Ground-state positivity for the transverse-field Ising model on two triangles that share a side

Each site has a spin ½ with Pauli matrices X, Y, Z, and a string is a product of these. Without a trial state, bound ⟨O⟩ from below in every ground state, for
  (a) H = −Z₁Z₂ − Z₁Z₃ − Z₂Z₃ − Z₂Z₄ − Z₃Z₄ − 2X₁ − 2X₂ − 2X₃ − 2X₄
    O = X₃
  (b) H = 2Z₁Z₂ + Z₁Z₃ + 2Z₂Z₃ + 2Z₂Z₄ + Z₃Z₄ − X₁ − X₂ − X₃ − X₄
    O = −Z₂Z₄
  (c) H = Z₁Z₂ + 2Z₁Z₃ + 2Z₂Z₃ + Z₂Z₄ + 2Z₃Z₄ − 3X₁ − 4X₂ − 2X₃ − 3X₄
    O = X₁
  (d) H = Z₁Z₂ + 4Z₁Z₃ + Z₂Z₃ + 2Z₂Z₄ + 2Z₃Z₄ − 4X₁ − X₂ − X₃ − X₄
    O = X₄

Lower bounds are rounded down. Percentages come from the rounded numbers as printed.

(a) No operator A can lower a ground state's energy E₀, so ⟨A†[H, A]⟩ = ⟨A†(H − E₀)A⟩ ≥ 0. Write Re for the Hermitian part. Take
  A₁ = Y₃ + 2iZ₃
    [H, A₁] = 2iZ₁X₃ + 2iZ₂X₃ + 2iX₃Z₄ − 4iZ₃ − 8Y₃
    Re(A₁†[H, A₁]) = −16 + 2Z₁Z₃ + 2Z₂Z₃ + 2Z₃Z₄ + 20X₃
Let W = Re(A₁†[H, A₁]), and compare it with O term by term:
operator | coefficient in W | in 20·O
X₃ | 20 | 20
Z₁Z₃ | 2 | 0
Z₂Z₃ | 2 | 0
Z₃Z₄ | 2 | 0
1 | −16 | 0
So 20·O = W + 16 − 2Z₁Z₃ − 2Z₂Z₃ − 2Z₃Z₄. As ⟨W⟩ ≥ 0 and no string's mean exceeds 1 in size, ⟨O⟩ ≥ (16 − 2 − 2 − 2)/20 = 1/2 = 0.5.

Numerically (uncertified) the mean is 0.838, of which the bound proves 60%.

(b) Squares have nonnegative means in any state. A commutator with H has mean 0 in any eigenstate. Take
  A₁ = 4Y₄ + 3iZ₂X₄ + 3iZ₄
    [H, A₁] = −6Z₂Z₃Y₄ − 8iZ₃X₄ − 16iZ₂X₄ − 18Y₄ − 6Y₂X₄ − 8iZ₄
    Re(A₁†[H, A₁]) = −144 − 48Z₂Z₃ − 50Z₃Z₄ + 18Z₂Z₃X₄ − 118Z₂Z₄ + 18X₂ + 86X₄ − 18Y₂Y₄
  A₂ = 6 + 5Z₂Z₄ + Z₂Z₃ + 2Z₃Z₄ − 4X₄ − iY₂Z₄
    A₂†A₂ = 83 + 64Z₂Z₄ + 32Z₂Z₃ + 34Z₃Z₄ − 48X₄ − 10X₂ − 8Z₂Z₃X₄ − 2X₂Z₃Z₄ + 8Y₂Y₄
  i[H, Z₂Y₄]/2 = 2X₄ + Z₂Z₃X₄ − Y₂Y₄ + Z₂Z₄, whose mean is 0
Let W = 33Re(A₁†[H, A₁]) + 49A₂†A₂ − 202(i[H, Z₂Y₄]/2):
operator | in W | in 960·O
Z₂Z₄ | 33·(−118) + 49·64 − 202 = −960 | −960
Z₂Z₃ | 33·(−48) + 49·32 = −16 | 0
Z₃Z₄ | 33·(−50) + 49·34 = 16 | 0
Z₂Z₃X₄ | 33·18 + 49·(−8) − 202 = 0 | 0
X₂ | 33·18 + 49·(−10) = 104 | 0
X₄ | 33·86 + 49·(−48) − 202·2 = 82 | 0
Y₂Y₄ | 33·(−18) + 49·8 − 202·(−1) = 0 | 0
X₂Z₃Z₄ | 49·(−2) = −98 | 0
1 | 33·(−144) + 49·83 = −685 | 0
So 960·O = W + 685 + 16Z₂Z₃ − 16Z₃Z₄ − 104X₂ − 82X₄ + 98X₂Z₃Z₄. Thus ⟨O⟩ ≥ (685 − 16 − 16 − 104 − 82 − 98)/960 = 123/320 ≥ 0.3843.

Numerically the mean is 0.684, of which the bound proves 56%.

(c) Take
  A₁ = 4Z₁ − 3iY₁
    [H, A₁] = −6X₁Z₂ − 12X₁Z₃ + 24iY₁ − 18Z₁
    Re(A₁†[H, A₁]) = −144 − 18Z₁Z₂ − 36Z₁Z₃ + 150X₁
  A₂ = 9Y₁ + 6iZ₁ + 2iX₁Z₂ + 4iX₁Z₃
    A₂†A₂ = 137 − 108X₁ + 36Z₁Z₂ + 72Z₁Z₃ + 16Z₂Z₃
Let W = 2Re(A₁†[H, A₁]) + A₂†A₂:
operator | in W | in 192·O
X₁ | 2·150 − 108 = 192 | 192
Z₁Z₂ | 2·(−18) + 36 = 0 | 0
Z₁Z₃ | 2·(−36) + 72 = 0 | 0
Z₂Z₃ | 16 | 0
1 | 2·(−144) + 137 = −151 | 0
So 192·O = W + 151 − 16Z₂Z₃. Thus ⟨O⟩ ≥ (151 − 16)/192 = 45/64 ≥ 0.7031.

Numerically the mean is 0.934, of which the bound proves 75%.

(d) Take
  A₁ = Y₄ + 4iZ₄
    [H, A₁] = −4iZ₂X₄ − 4iZ₃X₄ − 2iZ₄ − 8Y₄
    Re(A₁†[H, A₁]) = −16 − 4Z₂Z₄ − 4Z₃Z₄ + 34X₄
Let W = 7Re(A₁†[H, A₁]):
operator | in W | in 238·O
X₄ | 7·34 = 238 | 238
Z₂Z₄ | 7·(−4) = −28 | 0
Z₃Z₄ | 7·(−4) = −28 | 0
1 | 7·(−16) = −112 | 0
So 238·O = W + 112 + 28Z₂Z₄ + 28Z₃Z₄. Thus ⟨O⟩ ≥ (112 − 28 − 28)/238 = 4/17 ≥ 0.2352.

Numerically the mean is 0.450, of which the bound proves 52%.